Weighted clusters for the spin-1/2 Heisenberg model on the martini lattice with centred triangles, J = (1, 0.3, 0.6)

Spins 1/2 sit on the infinite martini lattice with centred triangles. Its 2D cell has five sites (A1 to A3, B, C), and B(0,−1) is B shifted by (0,−1) cells. Each cell's nine bonds form three symmetry classes:
class 1, J₁ = 1: A1–A2, A1–A3, A2–A3 (making triangles)
class 2, J₂ = 0.3: A1–B(0,−1), A2–B, A3–B(−1,0) (making three-arm stars)
class 3, J₃ = 0.6: A1–C, A2–C, A3–C (spokes, making three-arm stars)
H = Σ J Sᵢ·Sⱼ counts each bond once, with ħ = 1. Bound the ground-state energy per site, e.

Bounds are rounded outwards (lower ones down, upper ones up), and a tiny safety margin can shift even round values. Gaps and percentages come from the printed numbers.

Let c₁, c₂, c₃ be the means of ⟨S·S⟩ over each class. Then e = 0.6 c₁ + 0.18 c₂ + 0.36 c₃. Adding angular momenta shows 3c₂ ≥ −5/4 on a three-arm star (B, A2, A1(0,1), A3(1,0)), 3c₁ ≥ −3/4 on a triangle (A1, A2, A3) and c₁ + 2c₃ ≥ −3/4 on a triangle (A1, A3, C). Multiplying by 0.06, 0.14 and 0.18 and summing gives e ≥ −0.3150.

Any state bounds e from above. These repeat a unit along the given cell vectors, perhaps with commuting or disjoint gates on top, so that interval arithmetic can evaluate them on the infinite lattice.
optimized unit | repeated by | e ≤
15 unentangled spins | (1,1) (1,−2) | −0.1289
15 spins with 27 commuting gates exp(−iθSᶻSᶻ), one a bond, in local axes | (1,1) (1,−2) | −0.2525
one 15-site cluster | (1,1) (1,−2) | −0.2565
one 15-site cluster joined by three 4-site gates | (1,1) (1,−2) | −0.2598

For Anderson's cluster bound, spread one cell's total couplings, 3 for c₁, 0.9 for c₂ and 1.8 for c₃, over the matching terms in a cluster, to make an operator W. Averaged over its symmetry copies, ⟨W⟩ = 5e in the ground state, so e ≥ λ/5 for its lowest eigenvalue λ. The weights can be tuned, and other terms added with weights that cancel over equivalent places, since neither changes that average. These are five of 43 clusters tried with tuned weights, each the best trade-off of bound and simplicity in its size range, except V, picked as a weaker contrast:
I, C with its three neighbours and three further sites: C, A1, A2, A3, B, B(−1,0), B(0,−1)
II, A1 with its four neighbours and four further sites: A1, C, B(0,−1), A2, A3, A2(0,−1), A3(1,−1), B, B(−1,0)
III, A1 with its four neighbours and six further sites: A1, C, B(0,−1), A2, A3, B, B(−1,0), A2(−1,0), A3(1,0), A1(0,1), A1(−1,1)
IV, B with its three neighbours and nine further sites: B, A2, A1(0,1), A3(1,0), C, C(1,0), C(0,1), A1, A3, A1(1,0), A2(1,0), A2(0,1), A3(0,1)
V, A1 with its four neighbours and eight further sites: A1, C, B(0,−1), A2, A3, A2(0,−1), A3(1,−1), B, B(−1,0), A2(−1,0), A3(1,0), A1(0,−1), A1(1,−1)

The table has certified lower bounds on e, with the number of free weights in brackets. The gap is from a row's best bound to the best trial state's energy, relative to that energy's magnitude, 0.2598.
cluster | sites | bonds by class | equal weights | tuned weights | added pair terms | added four-site terms | gap | seconds
I | 7 | 3+3+3 | −0.2742 | none free | none free | none free | 5.5% | <0.1
II | 9 | 3+5+3 | −0.2845 | −0.2708 (4) | −0.2695 (9) | −0.2689 (45) | 3.5% | 0.3
III | 11 | 3+7+3 | −0.2942 | −0.2698 (5) | −0.2687 (16) | not run | 3.4% | 0.4
IV | 13 | 9+3+9 | −0.2840 | −0.2687 (2) | none free | −0.2687 (3) | 3.4% | 2
V | 13 | 5+7+3 | −0.4040 | −0.2701 (6) | −0.2691 (22) | not run | 3.6% | 5
On III, tuned weights close 71% of the gap from −0.2942 and added pair terms 3.2%.

Number the sites of IV from 1 to 13. Each row's terms share its weight evenly.
for | terms | equal weight | mean in a ground state of that W | tuned weight
c₁ | 2–8, 2–9, 3–12, 3–13, 4–10, 4–11 | 2 | 0.000 | 2.474
c₁ | 8–9, 10–11, 12–13 | 1 | −0.750 | 0.526
c₂ | 1–2, 1–3, 1–4 | 0.9 | −0.364 | 0.9
c₃ | 2–5, 3–7, 4–6 | 0.6 | −0.570 | 1.059
c₃ | 5–8, 5–9, 6–10, 6–11, 7–12, 7–13 | 1.2 | 0.000 | 0.741
Equal weights let c₁ be −0.750 on 8–9 but 0.000 on the equivalent 2–8. Tuning gives these two terms the weights 0.18 and 0.41, and both means become −0.233 in a mixture of the tuned W's lowest states. For total Sᶻ = 1/2, 3/2, 5/2, 7/2, 9/2, W's lowest levels are −1.3433, −1.3433, −1.3433, −1.3433, −0.4774, and no other sector goes below the least of them. With these rounded weights, interval Cholesky factorization proves W ≥ −1.3434, so e ≥ −0.2687.

So −0.2687 ≤ e ≤ −0.2598, which is 0.1309 to 0.1398 below the unentangled state's −0.1289. Diagonalizing 20 sites with periods (2,−2) (1,1) gives an uncertified −0.2641.
uncertified mean | optimum of cluster III | best trial state | difference × coefficient in e
c₁ | −0.2325 | −0.2352 | −0.0016
c₂ | −0.2835 | −0.2133 | 0.0126
c₃ | −0.2171 | −0.2233 | −0.0022
The last column adds up to 0.0088, which differs from cluster III's gap of 0.0089 owing to rounding.

Retuning cluster IV, without added terms, at other values of J₂ gives these bounds, beside its uncertified means:
J₂ | e ≥ | c₁ | c₂ | c₃
−0.3 | −0.2583 | −0.25 | 0.16 | −0.23
−0.1 | −0.2428 | −0.25 | 0.08 | −0.24
0.1 | −0.2433 | −0.25 | −0.11 | −0.24
0.5 | −0.3075 | −0.22 | −0.35 | −0.20
0.7 | −0.3509 | −0.21 | −0.37 | −0.19
1.1 | −0.4429 | −0.20 | −0.39 | −0.17
Used as a trial state at another J₂, the original ground state has energy e + (0.6 c₂)(J₂ − 0.3), which can't be below that row's bound. Since e ≤ −0.2598, J₂ = 0.7 gives c₂ ≥ (−0.3509 + 0.2598)/0.24 ≥ −0.380 and J₂ = 0.1 gives c₂ ≤ (−0.2433 + 0.2598)/(−0.12) ≤ −0.137.